The first electron miniband of a GaAs/AlGaAs superlattice with two layers in 5 nm

At zero in-plane momentum, an electron's envelope u(z) has H = −(d/dz) p (d/dz) + V, with p = (38.1/m) meV nm² for a relative mass m. These model layers repeat without end:

layer | material | d (nm) | V (meV) | m
1 | Al0.3Ga0.7As | 2 | 250 | 0.092
2 | GaAs | 3 | 0 | 0.067

Enclose miniband 1 for all Bloch vectors, in meV.

All bounds are rounded outwards (lower ones down, upper ones up). Widths, gaps and percentages come from the printed bounds.

A free (Neumann) cut lets u jump, so it can only lower the levels. A hard (Dirichlet) one forces u = 0, and can only raise them. Neither leaves any dependence on the Bloch vector. Cutting all two interfaces leaves boxes with levels V + p(jπ/d)², from j = 0 if free and j = 1 if hard. Here p ≈ 414, 569 and pπ²/d² ≈ 1022, 624. Rounded outwards, the free levels start 0, 250 and the hard ones 624, 1272.

Each level is certified by a count. A layer's solution with end values u and w gives ⟨H − E⟩ = a(u² + w²) − 2buw, where q = √(|E − V|/p), a = pq cot qd and b = pq/sin qd (hyperbolic if E < V). Adding these forms gives an exact Schur complement, a cyclic matrix in which neighbouring interfaces couple by −b (the last by +b if u is antiperiodic). So the levels below E number Σ ⌊qd/π⌋, over layers with E > V, plus that matrix's negative pivots (Wittrick–Williams).

By Floquet theory the bottom of miniband 1 is the first periodic level. At E = 85.7, with p and q unrounded in the later columns:

layer | E − V | q | qd | a | b
1 | −164.3 | 0.6299 | 1.260 | 306.522 | 160.979
2 | 85.7 | 0.3882 | 1.165 | 94.945 | 240.309

From the interface before layer 1, the diagonal is 401.467, 401.467 and the corner entry −401.288. These rounded entries have pivots 401, 0.36, of the same signs as the exact ones, so the count is 0 + 0 = 0 and the bottom is above 85.7.

The top of miniband 1 is the first antiperiodic level. At E = 204.5:

layer | E − V | q | qd | a | b
1 | −45.5 | 0.3315 | 0.663 | 236.545 | 192.642
2 | 204.5 | 0.5997 | 1.799 | −79.218 | 350.094

From the interface before layer 1, the diagonal is 157.327, 157.327 and the corner entry 157.452. These rounded entries have pivots 157, −0.25, of the same signs as the exact ones, so the count is 0 + 1 = 1 and the top is below 204.5.

Bisecting on the same count gives the levels for each choice of cut:

cut at | bottom ≥ | top ≤ | excess over the last row's width | time
every interface | 0 | 624 | 426% | –
middle of layer 1 only | 85.76 | 204.47 | none to these digits | 28 ms on average
middle of layer 2 only | 85 | 392 | 159% | –
no cut | 85.76 | 204.47 | – | 26 ms

With no cut, the bottom is also at most 85.77 and the top at least 204.46, so the width lies in [118.69, 118.71]. Miniband 2 starts in [391.20, 391.21], so the gap above lies in [186.73, 186.75].